Is there a gap in a qutrit chain with the move 01 ↔ 20?

Each site of an infinite chain has the states |0⟩, |1⟩, |2⟩, and H = Σhᵢ, where hᵢ acts on 2 consecutive sites as 2P₁ + P₂, with orthogonal projectors on
P₁: |01⟩ − |20⟩
P₂: |11⟩
Bound Δ, the infimum of the positive spectrum over all finite defects and domain walls between zero-energy states.

All bounds are rounded outwards (lower ones down, upper ones up). The percentage width comes from the printed bounds.

The moves conserve the count N(1) + N(2). Up to period 3, the repeating patterns on which no term acts are 0, 2, 12, 021 and 122.

Upper bounds. H maps a finite defect in such patterns only to other shapes and positions of it, and any positive level among these is at least Δ. A search of thousands of defects for low levels gave these examples:
- …000 1 000… and …000 2 000… form a closed class, which stays in place. On it H = [[1,−1], [−1,1]]. Here there is 1 zero mode, and the next level is 2.
- …222 11 000… cannot move. On it H = 1.
- …000 11 000…, …000 201 000… and …000 22 000… form a closed class, which stays in place. On it H = [[2,−1,0], [−1,2,−1], [0,−1,1]]. Here the lowest level is at most 0.198063, a root of x³ − 5x² + 6x − 1.

On 3 sites, h₁+h₂ splits the strings on which it acts into connected classes:
001 020 (and 3 more with this spectrum): [[1,−1], [−1,1]], eigenvalues 0, 2
011 201 220: [[2,−1,0], [−1,2,−1], [0,−1,1]], characteristic polynomial x³ − 5x² + 6x − 1, eigenvalues 0.198, 1.55, 3.25
110 (and 2 more with this spectrum): 1
111: 2

Lower bounds. Let εₘ be the least nonzero level of m consecutive terms with open ends. Terms more than 1 apart commute, so their products are ≥ 0, and ‖h‖ ≤ 2. Squaring the block and adding its translates, as Knabe did, then gives Δ ≥ (mεₘ − 2)/(m − 1), which no length below makes positive. Gosset and Mozgunov's weights j(m + 1 − j) on the terms give (ε₇ − 1/6) at m = 7. More flexibly, a semidefinite program makes Σᵢⱼhᵢhⱼ/(m − |i − j|) − γΣhᵢ/m + Y⊗1 − 1⊗Y ≥ 0 on the block, where Y acts on the excited states of m − 1 terms, within each class of strings that they connect. Over all translates Y cancels and only distant products are missing, so H² ≥ γH and Δ ≥ γ.
m | largest matrix | εₘ ≥ | in the class of | Gosset–Mozgunov | unknowns in Y | γ | seconds
2 | 3 | 0.1980 | 011 | none | 2 | fails (≈ −0.62) | 0.01
3 | 4 | 0.1980 | 0011 | none | 14 | 0.1908 | 0.1
4 | 6 | 0.1980 | 00011 | none | 67 | 0.198062 | 0.4
5 | 9 | 0.1980 | 000011 | none | – | not run | 0.08
6 | 12 | 0.1980 | 0000011 | none | – | not run | 0.2
7 | 18 | 0.1980 | 00000011 | 0.0313 | – | not run | 0.4

What mattered at m = 4. Each version of that inequality is limited by a worst block state (uncertified), whose products at distance 0, 1, … add up to about the best γ, in units of its energy. With Y = 0 it has 15, 35, 31, 19% of its energy on successive terms (averaged over degenerate states), whereas Y forces equal shares.
version | % of its energy in the leading parts of h | products by distance | γ
Y = 0 | P₁: 54, P₂: 46 | 1.538, −1.773, ≈0, ≈0 | none
no products beyond distance 1 | P₁: 65, P₂: 35 | 1.647, −1.739 | none
full | P₂: 54, P₁: 46 | 1.457, −1.259, ≈0, ≈0 | 0.198062

So 0.198062 ≤ Δ ≤ 0.198063, a width of under 0.001% of the upper bound.